Bounds on the spin states of a linear σ bridge between a t₂g² ion with an empty e_g orbital and an e_g¹ ion

The cluster has seven orbitals and five electrons, with model parameters in eV:
- ion A: orbitals xz, yz, xy and z² at ε = −5, with z² raised by 1.5; U = 6, J = 1
- ligand L: orbital z at ε = 0; no interaction
- ion B: orbitals z² and x²−y² at ε = −1, with x²−y² raised by 1; U = 6, J = 1
Each atom has Σ εᵢnᵢ + U Σ nᵢ↑nᵢ↓, plus Kanamori's (U − 5J/2)nᵢnⱼ − 2J Sᵢ·Sⱼ + J(c†ᵢ↑c†ᵢ↓cⱼ↓cⱼ↑ + h.c.) for each pair of its orbitals. The hopping −t Σσ (c†ᵢσ cⱼσ + h.c.) has t = 1.2 for A(z²)–L(z) and B(z²)–L(z).

E(S) is this finite model's lowest energy with total spin S, measured from −8 eV, the rounded minimum without hopping. Which spin is lowest, and how much of the Hilbert space does a proof need?

Bounds are rounded outwards (lower ones down, upper ones up, after a tiny safety margin that can shift even round values). Unless stated otherwise, differences and percentages come from the printed numbers.

Write n(s) for an atom with n electrons and spin s. The atomic multiplets used below are
- A: 2(1) at −7; 2(0) at −5; 3(3/2) at −4.5; 3(1/2) at −1.5; 4(1) at 2.697 and 6.303
- L: 0 for any filling
- B: 0(0) at 0; 1(1/2) at −1; 2(0) at 3.586 and 6.414

Sort the states of spin S into classes by the multiplet on each atom. If a state's parts have lengths xₖ, then ⟨H⟩ ≥ Σ fₖxₖ² − 2Σ τₖₗxₖxₗ, where fₖ is class k's atomic energy and τₖₗ, for l < k, is the norm of the hopping between two classes. So this comparison matrix's lowest eigenvalue bounds E(S) from below. H also conserves the parity of the electron count in each of {A(z²), L(z), B(z²)}, A(xz), A(yz), A(xy) and B(x²−y²), so each parity sector can have its own matrix, and E(S) is at least the least of their bounds. Numerically a lowest state lies in (odd, odd, even, odd, even) for S = 1/2 and 3/2. There the matrix has 22 classes for S = 1/2 and 14 classes for S = 3/2, of which the table lists the main ones.

class | A L B | f | τ to earlier rows, S = 1/2 | τ to earlier rows, S = 3/2 | x² at the bound, S = 3/2 | true weight
1 | 2(1) 2(0) 1(1/2) | 0 | – | – | 0.685 | 0.741
2 | 2(0) 2(0) 1(1/2) | 2 | – | no such state | – | –
3 | 3(3/2) 1(1/2) 1(1/2) | 2.5 | 1.39 to 1 | 1.39 to 1 | 0.215 | 0.177
4 | 3(3/2) 2(0) 0(0) | 3.5 | no such state | 1.70 to 3 | 0.030 | 0.015
5 | 2(1) 1(1/2) 2(0) | 4.586 | 1.11 to 1 | 1.11 to 1 | 0.033 | 0.035
6 | 3(1/2) 1(1/2) 1(1/2) | 5.5 | 0.980 to 1, 1.70 to 2 | 0.980 to 1 | 0.017 | 0.018
7 | 3(1/2) 2(0) 0(0) | 6.5 | 1.70 to 6 | no such state | – | –
8 | 2(0) 1(1/2) 2(0) | 6.586 | 1.11 to 2 | no such state | – | –
9 | 3(3/2) 0(0) 2(0) | 7.086 | no such state | 1.57 to 3, 1.20 to 5 | 0.013 | 0.008
10 | 2(1) 1(1/2) 2(0) | 7.414 | 0.459 to 1 | 0.459 to 1 | 0.002 | 0.003
11 | 4(1) 0(0) 1(1/2) | 9.697 | 0.402 to 3, 0.284 to 6 | 0.402 to 3, 0.284 to 6 | 0.0005 | 0.0004
12 | 3(3/2) 0(0) 2(0) | 9.914 | no such state | 0.649 to 3, 1.20 to 10 | 0.001 | 0.0006
13 | 3(1/2) 0(0) 2(0) | 10.086 | 1.20 to 5, 1.57 to 6, 1.20 to 8 | no such state | – | –
14 | 4(1) 0(0) 1(1/2) | 13.303 | 1.33 to 3, 0.938 to 6 | 1.33 to 3, 0.938 to 6 | 0.003 | 0.002
the rest | … | … | … | … | 0.0004 | 0.0002

With their entries unrounded, the whole matrices' lowest eigenvalues are at least −1.057 and −1.203. Next, keep all states below a cut in f. Alone they give an upper bound. Keeping their coupling to the rest, whose own block is replaced by floors from its comparison matrix, gives a lower bound. For S = 3/2 the cuts keep 3, 23, 84, 153 and 219 of 224 states. The last row is a verified diagonalization, and the others took 1.9 s in all.

method | E(1/2) | E(3/2)
classes by charge alone | ≥ −2.318 | ≥ −2.465
classes by multiplet | ≥ −1.057 | ≥ −1.203
classes by multiplet and parity | ≥ −1.057 | ≥ −1.203
cut at 1 eV | [−1.057, 0.001] | [−1.203, 0.001]
cut at 3 eV | [−1.056, −0.616] | [−1.202, −0.616]
cut at 6 eV | [−1.056, −0.931] | [−1.150, −0.970]
cut at 10 eV | [−1.019, −0.961] | [−1.098, −1.053]
cut at 16 eV | [−1.008, −1.007] | [−1.088, −1.087]
all states | [−1.0077, −1.0076] | [−1.0875, −1.0874]

For S = 3/2 the multiplet bound in the sector shown misses the last row's upper end by 0.1156 eV, or 11% of |E(3/2)|, which measures the gain from hopping. Making the true state's couplings between classes all negative accounts for 1% of the unrounded slack; that part is interference around loops of classes. The ground state is a quartet, as the same diagonalization puts the spins not shown at or above 0.74 eV, and the doublet is 79.7 to 79.9 meV higher. Given its upper bound, the rows down to classes by multiplet already exclude the other spin shown.

With every hopping scaled, the bound by multiplet and parity and a numerical eigenvector give these brackets.

factor | E(1/2) | E(3/2) | width/|E(3/2)|
0.25 | [−0.07624, −0.07599] | [−0.07755, −0.07657] | 1.3%
0.5 | [−0.2929, −0.2892] | [−0.311, −0.297] | 4.7%
1.5 | [−2.180, −1.971] | [−2.488, −2.205] | 13%
2 | [−3.824, −3.387] | [−3.976, −3.546] | 12%